Freezing one spin at a time: a lower bound for a 12-site piece of the triangular lattice in the Hubbard model

The sites, with one orbital each, lie on a triangular grid:

   1       2   3
 4   5   6   7
   8       9
10  11      12

The 17 nearest-neighbour bonds are 2–3, 4–5–6–7, 10–11, 1–4, 1–5, 2–6, 2–7, 3–7, 4–8, 5–8, 6–9, 7–9, 8–10, 8–11 and 9–12. The Hamiltonian is H = −Σ tᵢⱼhᵢⱼ + U Σ nᵢ↑nᵢ↓, where hᵢⱼ = Σσ (c†ᵢσ cⱼσ + h.c.) hops along a bond. The hopping tᵢⱼ is 1.5 on 5–8, and 1 on the other bonds, with U = 1.

We bound E₀, the lowest energy of this finite lattice model with eight electrons, from below using only 12×12 matrices.

Bounds are rounded outwards (lower ones down, upper ones up), unless marked “about”. Gaps and percentages come from the printed numbers.

The one-electron levels are −3.348, −2.842, −1.455, −1.041, −0.147, 0.421, 0.674, 1 (twice), 1.571, 1.755 and 2.412, so eight free electrons close a shell below a gap of 0.894. Minimizing the one-body part and the interaction separately gives about −17.37. From above, the best determinant found gives −16.0038 and a Lanczos vector of spin 0 over 245,025 determinants gives E₀ ≤ −16.1341, a correlation energy of 0.1303.

Every multiplet has a state with four electrons of each spin. Write H = H↑ + H↓, where H↑ has the up spins' one-body terms and half of the interaction. The down electrons don't move in H↑ (a Falicov–Kimball model), so its minimum is found by freezing them on four sites, raising those by 0.5, and filling the lowest four levels. H↓ has the same minimum. There are 495 patterns, in 375 symmetry classes, and all were bounded in interval arithmetic in 0.02 s. These are the lowest eight and the highest two. A bond is cut if just one of its ends holds a frozen electron.

frozen on | equivalent patterns | bonds cut | moving electrons there | energy ≥
{1, 3, 4, 6} | 1 | 9 | 0.87 | −8.1973
{1, 4, 6, 12} | 1 | 8 | 0.89 | −8.1853
{1, 3, 6, 7} | 1 | 8 | 0.92 | −8.1785
{1, 4, 6, 7} | 1 | 9 | 0.93 | −8.1784
{1, 6, 7, 12} | 1 | 9 | 0.92 | −8.1726
{1, 3, 6, 12} | 1 | 9 | 0.91 | −8.1725
{1, 2, 4, 6} | 1 | 8 | 0.92 | −8.1724
{1, 4, 7, 12} | 1 | 8 | 0.90 | −8.1699
{5, 8, 9, 10} | 2 | 9 | 1.33 | −7.9622
{8, 9, 10, 11} | 1 | 5 | 1.44 | −7.9350

With {1, 3, 4, 6} frozen, the filled levels are −3.195, −2.712, −1.328 and −0.963, and the next is 0.199. Before rounding, the filled levels add up to the table's first energy, so E₀ ≥ 2×(−8.1973) = −16.3946. That closes 79% of the distance from −17.37 to the upper bound and leaves 200% of the correlation energy.

Nothing yet makes the frozen and the moving electrons share one density, as the two spins do at Sᶻ = 0 in any multiplet. Adding Σ wᵢ(nᵢ↑ − nᵢ↓) to H↑ and subtracting it from H↓ leaves H unchanged, and keeps the halves mirror images. A moving electron now pays wᵢ and a frozen one −wᵢ. The table gives mean densities per spin and site for the pattern above, each rounded on its own, and tuned values of w, with w₁ = 0.

equivalent sites | frozen | moving | trial state | w
1 | 1 | 0.20 | 0.27 | 0
2 | 0 | 0.37 | 0.33 | 0.04
3 | 1 | 0.22 | 0.32 | 0.02
4 | 1 | 0.24 | 0.29 | 0.02
5 | 0 | 0.41 | 0.35 | 0.05
6 | 1 | 0.21 | 0.27 | 0.01
7 | 0 | 0.33 | 0.31 | 0.03
8 | 0 | 0.37 | 0.36 | 0.07
9 | 0 | 0.50 | 0.45 | 0.11
10, 11 | 0 | 0.38 | 0.36 | 0.06
12 | 0 | 0.39 | 0.34 | 0.03

lowest patterns now | bonds cut | filled levels' sum ≥ | Σw over the pattern | energy ≥
{2, 8, 9, 10} | 10 | −7.8046 | 0.28 | −8.0846
{2, 4, 9, 10} | 11 | −7.8535 | 0.23 | −8.0835
{2, 4, 8, 9} | 11 | −7.8430 | 0.24 | −8.0830
{7, 8, 10, 12} | 9 | −7.8913 | 0.19 | −8.0813
{4, 8, 9, 10} | 8 | −7.8213 | 0.26 | −8.0813
{1, 2, 8, 9} | 12 | −7.8610 | 0.22 | −8.0810

So E₀ ≥ 2×(−8.0846) = −16.1692, and the gap shrinks by 87%, to 27% of the correlation energy. For other U and electron numbers N the same steps give:

U | N | a lowest pattern at w = 0 | bonds cut | E₀ ≥ | with tuned w | E₀ ≤ (determinant)
−4 | 8 | {2, 5, 9, 10} | 12 | −26.104 | −25.737 | −23.636
0.5 | 8 | {1, 3, 4, 6} | 9 | −16.854 | −16.740 | −16.686
2 | 8 | {1, 3, 4, 6} | 9 | −15.616 | −15.226 | −14.645
4 | 8 | {1, 3, 4, 6} | 9 | −14.468 | −13.938 | −12.222
8 | 8 | {1, 3, 4, 12} | 6 | −13.265 | −12.582 | −9.206
16 | 8 | {1, 3, 4, 12} | 6 | −12.445 | −11.534 | −7.372
1 | 2 | {12} | 1 | −6.693 | −6.595 | −6.568
1 | 4 | {10, 12} | 3 | −12.307 | −12.000 | −11.947
1 | 6 | {3, 9, 12} | 4 | −15.037 | −14.519 | −14.407
1 | 10 | {1, 2, 4, 7, 10} | 10 | −16.097 | −15.759 | −15.500
1 | 12 | {2, 4, 5, 7, 9, 10} | 13 | −14.608 | −14.061 | −13.682
1 | 14 | {4, 5, 6, 7, 8, 10, 11} | 7 | −12.189 | −11.614 | −11.212